29 free fermions in a floor plan of eight rectangles

· · A · ·
B C D E F
G · H · ·

The lettered columns are 3, 2, 2, 1 and 1 wide, and the rows, from the top, 2, 2 and 3 high. Spinless fermions fill the lowest 29 levels λₙ of the continuum −∇² in their union, which has hard walls. Bound each level and the total energy. Do these levels obey Pólya's conjecture?

Bounds are rounded outwards (lower ones down, upper ones up), and the levels' ratios to Pólya's bound are rounded down. Gaps and percentages come from the printed bounds.

With area 37, the Li–Yau bound on the sum is 2π×29²/37 ≥ 142.8. Cutting the region into rectangles, and freeing each side that isn't entirely wall, lowers every level. A rectangle's levels are π² times the sum of (half-waves/length)² along x and y:

piece | size | hard on | levels/π²
A | 2×2 | left, right, top | (1/2)² + (1/4)² = 5/16; (1/2)² + (3/4)² = 13/16; too high: 1 + (1/4)² = 17/16
BG | 3×5 | left, bottom, top | (1/6)² + (1/5)² = 61/900; (1/6)² + (2/5)² = 169/900; (1/2)² + (1/5)² = 29/100; (1/6)² + (3/5)² = 349/900; (1/2)² + (2/5)² = 41/100; (1/2)² + (3/5)² = 61/100; (1/6)² + (4/5)² = 601/900; (5/6)² + (1/5)² = 661/900; (5/6)² + (2/5)² = 769/900; (1/2)² + (4/5)² = 89/100; (1/6)² + 1 = 37/36; (5/6)² + (3/5)² = 949/900; too high: (1/2)² + 1 = 5/4
C | 2×2 | bottom, top | 0 + (1/2)² = 1/4; (1/2)² + (1/2)² = 1/2; 0 + 1 = 1; too high: (1/2)² + 1 = 5/4
D | 2×2 | no side | 0 + 0 = 0; 0 + (1/2)² = 1/4; (1/2)² + 0 = 1/4; (1/2)² + (1/2)² = 1/2; 0 + 1 = 1; 1 + 0 = 1; too high: (1/2)² + 1 = 5/4
EF | 2×2 | right, bottom, top | (1/4)² + (1/2)² = 5/16; (3/4)² + (1/2)² = 13/16; too high: (1/4)² + 1 = 17/16
H | 2×3 | left, right, bottom | (1/2)² + (1/6)² = 5/18; (1/2)² + (1/2)² = 1/2; (1/2)² + (5/6)² = 17/18; 1 + (1/6)² = 37/36; too high: 1 + (1/2)² = 5/4

Hard partitions raise every level:

piece | size | levels/π²
ADH | 2×7 | (1/2)² + (1/7)² = 53/196; (1/2)² + (2/7)² = 65/196; (1/2)² + (3/7)² = 85/196; (1/2)² + (4/7)² = 113/196; (1/2)² + (5/7)² = 149/196; (1/2)² + (6/7)² = 193/196; 1 + (1/7)² = 50/49; 1 + (2/7)² = 53/49; 1 + (3/7)² = 58/49; (1/2)² + 1 = 5/4; 1 + (4/7)² = 65/49; too high: 1 + (5/7)² = 74/49
BG | 3×5 | (1/3)² + (1/5)² = 34/225; (1/3)² + (2/5)² = 61/225; (1/3)² + (3/5)² = 106/225; (2/3)² + (1/5)² = 109/225; (2/3)² + (2/5)² = 136/225; (1/3)² + (4/5)² = 169/225; (2/3)² + (3/5)² = 181/225; 1 + (1/5)² = 26/25; (2/3)² + (4/5)² = 244/225; (1/3)² + 1 = 10/9; 1 + (2/5)² = 29/25; 1 + (3/5)² = 34/25; too high: (2/3)² + 1 = 13/9
C, EF | 2×2 | (1/2)² + (1/2)² = 1/2; (1/2)² + 1 = 5/4; 1 + (1/2)² = 5/4; too high: 1 + 1 = 2

Crouzeix–Raviart levels μₙ on triangles of diameter at most h give 1/λₙ ≤ 1/μₙ + (0.1893h)² (Liu). This proves λ₃₆ ≥ 15.6, which lets the Lehmann–Goerisch method turn 35 piecewise polynomial Ritz functions into lower bounds. Level by level, there are four lower bounds and two upper ones:

n | ≥ cut | ≥ enclosing 9×7 box | ≥ Liu | ≥ Lehmann | ≤ Ritz | ≤ partitioned
1 | 0 | 0.32 | 1.39 | 1.39969 | 1.39970 | 1.50
2 | 0.66 | 0.68 | 1.62 | 1.64601 | 1.64603 | 2.67
3 | 1.85 | 0.92 | 2.42 | 2.42925 | 2.42926 | 2.68
4 | 2.46 | 1.29 | 3.09 | 3.10532 | 3.10534 | 3.28
5 | 2.46 | 1.29 | 3.14 | 3.16591 | 3.16593 | 4.29
6 | 2.46 | 1.90 | 3.66 | 3.68557 | 3.68558 | 4.65
7 | 2.74 | 1.93 | 3.95 | 3.97499 | 3.97500 | 4.79
8 | 2.86 | 2.15 | 4.56 | 4.59149 | 4.59150 | 4.94
9 | 3.08 | 2.30 | 4.63 | 4.65669 | 4.65671 | 4.94
10 | 3.08 | 2.75 | 5.21 | 5.24711 | 5.24712 | 5.70
11 | 3.82 | 2.90 | 5.50 | 5.54428 | 5.54429 | 5.97
12 | 4.04 | 3.24 | 6.15 | 6.20010 | 6.20012 | 7.42
13 | 4.93 | 3.34 | 7.02 | 7.08197 | 7.08199 | 7.51
14 | 4.93 | 3.71 | 7.20 | 7.25987 | 7.25989 | 7.94
15 | 4.93 | 3.76 | 7.43 | 7.49208 | 7.49209 | 9.72
16 | 6.02 | 3.85 | 8.16 | 8.23388 | 8.23390 | 10.08
17 | 6.59 | 4.31 | 9.03 | 9.19256 | 9.19267 | 10.27
18 | 7.24 | 4.58 | 9.17 | 9.26694 | 9.26697 | 10.68
19 | 8.01 | 4.85 | 9.66 | 9.78334 | 9.78340 | 10.71
20 | 8.01 | 5.15 | 9.97 | 10.07867 | 10.07871 | 10.97
21 | 8.43 | 5.17 | 10.44 | 10.56404 | 10.56410 | 11.45
22 | 8.78 | 5.19 | 10.67 | 10.78821 | 10.78827 | 11.69
23 | 9.32 | 5.52 | 10.79 | 10.90882 | 10.90889 | 12.34
24 | 9.86 | 6.13 | 10.89 | 11.01531 | 11.01543 | 12.34
25 | 9.86 | 6.17 | 11.21 | 11.33936 | 11.33947 | 12.34
26 | 9.86 | 6.19 | 11.50 | 11.64105 | 11.64119 | 12.34
27 | 10.14 | 6.26 | 11.99 | 12.14261 | 12.14278 | 12.34
28 | 10.14 | 6.77 | 12.32 | 12.48496 | 12.48531 | 13.10
29 | 10.40 | 6.98 | 12.62 | 12.78907 | 12.78930 | 13.43

Below, bracketing sums the cut and partitioned columns, and the finer Liu row and the last row sum theirs. The other rows are separate runs. Rows with a polynomial degree use Lehmann–Goerisch and Ritz, on meshes that are plain or graded towards the re-entrant corners. Liu's totals are compared with the last upper bound.

method | size | total ≥ | total ≤ | gap/upper | time
bracketing | 6 and 4 pieces | 166 | 243 | 32% | –
Liu, h = 0.56 | 796 edges | 189.1 | – | 13% | 0.1 s
Liu, h = 0.14 | 13264 edges | 215.3 | – | 1.1% | 3.3 s
degree 2 | 237 functions | no bound, as Ritz value 35 is 16.42 | 225.1 | – | 20 ms
degree 3 | 565 functions | 214.2 | 218.5 | 2.0% | 80 ms
degree 3, graded | 1075 functions | 215.6 | 218.1 | 1.1% | 0.2 s
degree 5, graded | 4541 functions | 217.7091 | 217.7110 | 0.00087% | 0.7 s

Pólya's λₙ ≥ 4πn/37 holds for all 29: in order, the levels are at least 4.12, 2.42, 2.38, 2.28, 1.86, 1.80, 1.67, 1.68, 1.52, 1.54, 1.48, 1.52, 1.60, 1.52, 1.47, 1.51, 1.59, 1.51, 1.51, 1.48, 1.48, 1.44, 1.39, 1.35, 1.33, 1.31, 1.32, 1.31, 1.29 times as high. Summed, it would give 147.7, or 68% of the last upper bound.